Density-matrix conditions for a seven-site cluster with 12 bonds in the attractive Hubbard model

The seven sites have one orbital each, and the 12 bonds are 1–2–…–7, 1–3, 1–5, 2–5, 3–7, 4–6 and 4–7. The Hamiltonian is H = −t Σ hᵢⱼ + U Σ nᵢ↑nᵢ↓, where hᵢⱼ = Σσ (c†ᵢσ cⱼσ + h.c.) hops along a bond. Here t = 1 and U = −2, so energies are in units of t.

We bound E₀, the lowest energy of this finite lattice model with six electrons and any spin, by minimizing ⟨H⟩ under conditions that every two-electron density matrix obeys. The dual solutions are verified in interval arithmetic.

Bounds are rounded outwards (lower ones down, upper ones up). Gaps, gains and their percentages come from the printed numbers.

The one-electron levels are −3.483, −1.547, −0.618, 0.851, 1, 1.618 and 2.179, so six free electrons close a shell below a gap of 1.469. The best determinant found gives E₀ ≤ −14.0192 and a Lanczos vector of spin 0 over 1225 determinants gives E₀ ≤ −14.3358, a correlation energy of 0.3166.

Averaged over spin rotations and the four permutations of the sites that preserve H, the one- and two-electron density matrices have 245 distinct entries, which fix ⟨H⟩ and are tied by ⟨Σnᵢ⟩ = 6 and ⟨c†c(Σnᵢ − 6)⟩ = 0. Condition D asks for ⟨A†A⟩ ≥ 0 for every combination A of products cc, which gives blocks of 28 singlet and 21 triplet pairs. Alone, it lets all 15 electron pairs take the ground state of two electrons with the one-body terms divided by 5. That energy is at least −2.3475 for a singlet and −1.0062 for a triplet, so E₀ ≥ 15×(−2.3475) = −35.2125. This puts 3.33 electrons in one orbital.

Q does the same for c†c†, and G for c†c less a constant, with 49 charge and 49 spin operators. T1 and T2 ask for ⟨A†A + AA†⟩ ≥ 0 with A made of ccc or of c†cc, in which three-electron terms cancel; T2 has 343 spin-½ and 147 spin-3/2 operators. Symmetry splits the blocks further.

conditions | largest block | seconds | E₀ ≥ | gap/correlation energy
DQ | 14 | 0.1 | −31.419 | 5396%
DG | 21 | 0.2 | −14.4166 | 26%
DQG | 21 | 0.2 | −14.4051 | 22%
DQG + T1 | 40 | 0.4 | −14.3685 | 10%
DQG + T2 terms within a bond | 34 | 0.2 | −14.4036 | 21%
DQG + T2 terms on any two sites | 55 | 0.3 | −14.3808 | 14%
DQG + T1 + T2 | 124 | 2.4 | −14.3414 | 1.8%

The optima found violate the missing conditions by these lowest eigenvalues, for A with a unit vector of coefficients over distinct products of spin orbitals.

optimum | Q (singlet, triplet) | G (charge, spin) | T1 (spin ½, 3/2) | T2 (spin ½, 3/2)
D | −1.1, −1.1 | −3.1, −6.7 | −1.4, −1.4 | −6.7, −6.7
DQ | imposed | −2.0, −2.0 | −0.50, −0.50 | −2.0, −2.0
DG | −0.011, ≥ 0 | imposed | −0.014, −0.0031 | −0.021, −0.0095
DQG | imposed | imposed | −0.012, −0.0028 | −0.019, −0.010
DQG + T1 | imposed | imposed | imposed | −0.0044, −0.0023

A most violated T2 operator at the DQG optimum has 1%, 50% and 49% of its weight on one, two and three sites. Of the 0.0637 that T1 and T2 gain together, T1 alone brings 57% and T2 within bonds 2%. Taking one block out of DQG lowers its unrounded bound by 16.853 for G's spin block, 0.018 for G's charge block, 0.014 for D's singlets, 0.012 for Q's singlets and 0.004 for D's triplets, and by under 0.001 for Q's triplets. Some of the uncertified optimal moments compare with the symmetry-averaged trial state's as follows.

moment | DQ | DQG | all five | trial state
⟨n₁⟩ | 0.895 | 0.682 | 0.686 | 0.686
⟨n₃⟩ | 0.811 | 1.169 | 1.171 | 1.172
⟨n₄⟩ | 0.860 | 0.598 | 0.599 | 0.597
⟨n₆⟩ | 0.864 | 0.850 | 0.844 | 0.844
⟨n₁↑n₁↓⟩ | 2.225 | 0.169 | 0.165 | 0.164
⟨n₃↑n₃↓⟩ | 1.991 | 0.405 | 0.392 | 0.392
⟨n₄↑n₄↓⟩ | 2.126 | 0.135 | 0.127 | 0.125
⟨n₆↑n₆↓⟩ | 2.143 | 0.245 | 0.233 | 0.232
⟨h₁₂⟩ | 0.006 | 1.301 | 1.315 | 1.317
⟨h₁₃⟩ | 0.164 | 0.817 | 0.820 | 0.820
⟨h₃₄⟩ | 0.209 | 0.525 | 0.523 | 0.521
⟨h₃₇⟩ | 0.180 | 1.134 | 1.153 | 1.155
⟨h₄₆⟩ | 0.049 | 1.124 | 1.133 | 1.136
⟨S₁·S₂⟩ | 0.000 | −0.122 | −0.126 | −0.127
⟨S₁·S₃⟩ | −0.008 | −0.051 | −0.056 | −0.056
⟨S₃·S₄⟩ | −0.014 | −0.025 | −0.028 | −0.029
⟨S₃·S₇⟩ | −0.009 | −0.093 | −0.097 | −0.097
natural occupation 2 | 0.993 | 1.946 | 1.951 | 1.954
natural occupation 3 | 0.993 | 1.941 | 1.950 | 1.952
natural occupation 4 | 0.904 | 0.043 | 0.039 | 0.036
natural occupation 5 | 0.893 | 0.039 | 0.034 | 0.033

As U varies, the first three rungs give these lower bounds.

U | best determinant | trial spin | E₀ ≤ | DQ | DG | DQG | last gap/correlation energy
−4 | −16.933 | 0 | −18.100 | −61.189 | −18.393 | −18.369 | 23%
1 | −9.965 | 0 | −10.049 | −10.271 | −10.072 | −10.067 | 21%
2 | −8.643 | 0 | −8.985 | −9.625 | −9.080 | −9.060 | 22%
4 | −6.131 | 0 | −7.389 | −8.892 | −7.761 | −7.700 | 25%
8 | −4.077 | 0 | −5.703 | −8.278 | −6.655 | −6.562 | 53%
16 | −3.024 | 0 | −4.504 | −7.862 | −6.015 | −5.877 | 93%